Bounds on the magnetization curve of the spin-1/2 Heisenberg antiferromagnet on the staggered dimer square lattice, J = (1/3, 3/4, 1)

Spins 1/2 sit on the infinite staggered dimer square lattice. Its 2D cell has two sites (A1, A2), and A2(−1,1) is A2 shifted by (−1,1) cells. Each cell's four bonds form three symmetry classes:
class 1, J₁ = 1/3: A1–A2 (making dimers)
class 2, J₂ = 3/4: A1–A2(−1,1) (making dimers)
class 3, J₃ = 1: A1–A2(−1,0), A1–A2(0,1) (making chains)
H = Σ J Sᵢ·Sⱼ − h Σ Sᶻᵢ counts each bond once, with ħ = 1. Bound the ground-state energy per site e at every h ≥ 0, and the field h* at which all spins become polarized.

Decimal bounds and ranges are rounded outwards (lower ends down, upper ends up). Gaps and the trial energy's size come from the rounded bounds.

Let c₁, c₂, c₃ be the mean of ⟨S·S⟩ over each class, and m that of ⟨Sᶻ⟩. Then e = (1/6)c₁ + (3/8)c₂ + c₃ − hm. A piece with total spin T has Tᶻ ≤ T, so any rising line under its levels, plotted against T, is an operator inequality in Tᶻ. Averaged over the piece's symmetry copies, it holds for these means in any state. S₁, S₂, … are a piece's spins as listed, and a sum of spins shares its letter with its quantum number.

The bond A1–A2 has levels −3/4, 1/4 at T = 0, 1, so c₁ ≥ max[−3/4, 2m − 3/4].
The bond A1–A2(−1,1) likewise gives c₂ ≥ max[−3/4, 2m − 3/4].
The bond A1–A2(−1,0) likewise gives c₃ ≥ max[−3/4, 2m − 3/4].
(a) On the three-arm star {A1, A2(−1,0), A2(0,1), A2(−1,1)}, K = S₂+S₃+S₄ and T = S₁+K give S₁·K = (1/2)T(T+1) − (1/2)K(K+1) − 3/8. Its lowest level for each T is −3/4, −5/4, 3/4 at T = 0, 1, 2, and Tᶻ averages to 4m. So
  c₂ + 2c₃ ≥ max[−5/4, 8m − 13/4].
(b) On the four-arm star {A1, A2, A2(−1,0), A2(0,1), A2(−1,1)}, K = S₂+S₃+S₄+S₅ and T = S₁+K give S₁·K = (1/2)T(T+1) − (1/2)K(K+1) − 3/8. Its lowest level for each T is −1, −3/2, 1 at T = 1/2, 3/2, 5/2, and Tᶻ averages to 5m. So
  c₁ + c₂ + 2c₃ ≥ max[−3/2, (25/2)m − 21/4].
(c) On the square {A1, A1(1,0), A2, A2(0,1)} (opposite corners first), K = S₁+S₂, L = S₃+S₄ and T = K+L give K·L = (1/2)T(T+1) − (1/2)L(L+1) − (1/2)K(K+1). Its lowest level for each T is −2, −1, 1 at T = 0, 1, 2, and Tᶻ averages to 4m. So
  c₁ + c₂ + 2c₃ ≥ max[−2, 4m − 2, 8m − 3].

Minimizing e under these, with c₁ ≤ 1/4, c₂ ≤ 1/4, c₃ ≤ 1/4 and |m| ≤ 1/2, gives a broken line:
h | optimal c₁, c₂, c₃ | optimal m | e ≥
0 to 1/2 | −1/4, 1/4, −3/4 | 0 | −67/96
1/2 to 7/6 | −1/4, −1/4, −1/2 | 1/8 | −61/96 − (1/8)h
7/6 to 29/12 | −1/12, −5/12, −5/12 | 1/6 | −169/288 − (1/6)h
29/12 to 37/12 | −1/4, −1/4, −1/4 | 1/4 | −37/96 − (1/4)h
above 37/12 | 1/4, 1/4, 1/4 | 1/2 | 37/96 − (1/2)h
As e is concave in h, and its slope is at least −1/2, only the corners need proof, each by a positive combination of the inequalities:
  h = 0: e = (1/4)c₃ + (5/24)(c₂ + 2c₃) + (1/6)(c₁ + c₂ + 2c₃) ≥ −3/16 − 25/96 − 1/4 = −67/96
  h = 1/2: e = (1/4)(c₃ − 2m) + (5/24)(c₂ + 2c₃) + (1/6)(c₁ + c₂ + 2c₃) ≥ −3/16 − 25/96 − 1/4 = −67/96
  h = 7/6: e = (1/4)(c₃ − 2m) + (5/24)(c₂ + 2c₃) + (1/6)(c₁ + c₂ + 2c₃ − 4m) ≥ −3/16 − 25/96 − 1/3 = −25/32
  h = 29/12: e = (5/24)(c₂ − 2m) + (2/3)(c₃ − 2m) + (1/6)(c₁ + c₂ + 2c₃ − 4m) ≥ −5/32 − 1/2 − 1/3 = −95/96
  h = 37/12: e = (1/6)(c₁ − 2m) + (3/8)(c₂ − 2m) + (c₃ − 2m) ≥ −1/8 − 9/32 − 3/4 = −37/32

Trial states give upper bounds. In the cone state the spins have azimuth 0° at A1, 180° at A2 in every cell, and one polar angle θ. So e ≤ −(37/96) sin²θ + (37/96) cos²θ − (1/2)h cos θ, which is least at cos θ = (12/37)h, up to 1.
State 1 has A1 down and the rest up: c₁ = −1/4, c₂ = −1/4, c₃ = −1/4 and m = 0, so e ≤ −37/96.
State 2 has all spins up: c₁ = 1/4, c₂ = 1/4, c₃ = 1/4 and m = 1/2, so e ≤ 37/96 − (1/2)h.

The pieces are added one at a time below. Gaps are relative to 0.385, the size of the trial energy at h = 0. The last column is what the inequalities allow once e is at most the trial energy, before that is rounded.
h | e ≥ from bonds | with (a) | with (b) | with (c) | e ≤ | gap | m over its saturated value
0 | −1.157 | −0.782 | −0.698 | −0.698 | −0.385 (state 1) | 81% | ≤ 0.50
0.5 | −1.157 | −0.782 | −0.698 | −0.698 | −0.405 (cone) | 76% | ≤ 0.59
1 | −1.157 | −0.810 | −0.782 | −0.761 | −0.466 (cone) | 77% | ≤ 0.67
1.5 | −1.157 | −0.893 | −0.865 | −0.837 | −0.567 (cone) | 70% | ≤ 0.75
2 | −1.157 | −0.976 | −0.954 | −0.921 | −0.709 (cone) | 55% | 0.01 to 0.83
2.5 | −1.157 | −1.060 | −1.047 | −1.011 | −0.892 (cone) | 31% | 0.19 to 0.91
3 | −1.157 | −1.143 | −1.141 | −1.136 | −1.115 (cone) | 5.5% | 0.43 to 0.99

Above h = 37/12 the lower bound equals the polarized state's energy, so h* ≤ 37/12 < 3.084. The cone is lower than that state up to h = 37/12. So h* = 37/12 exactly.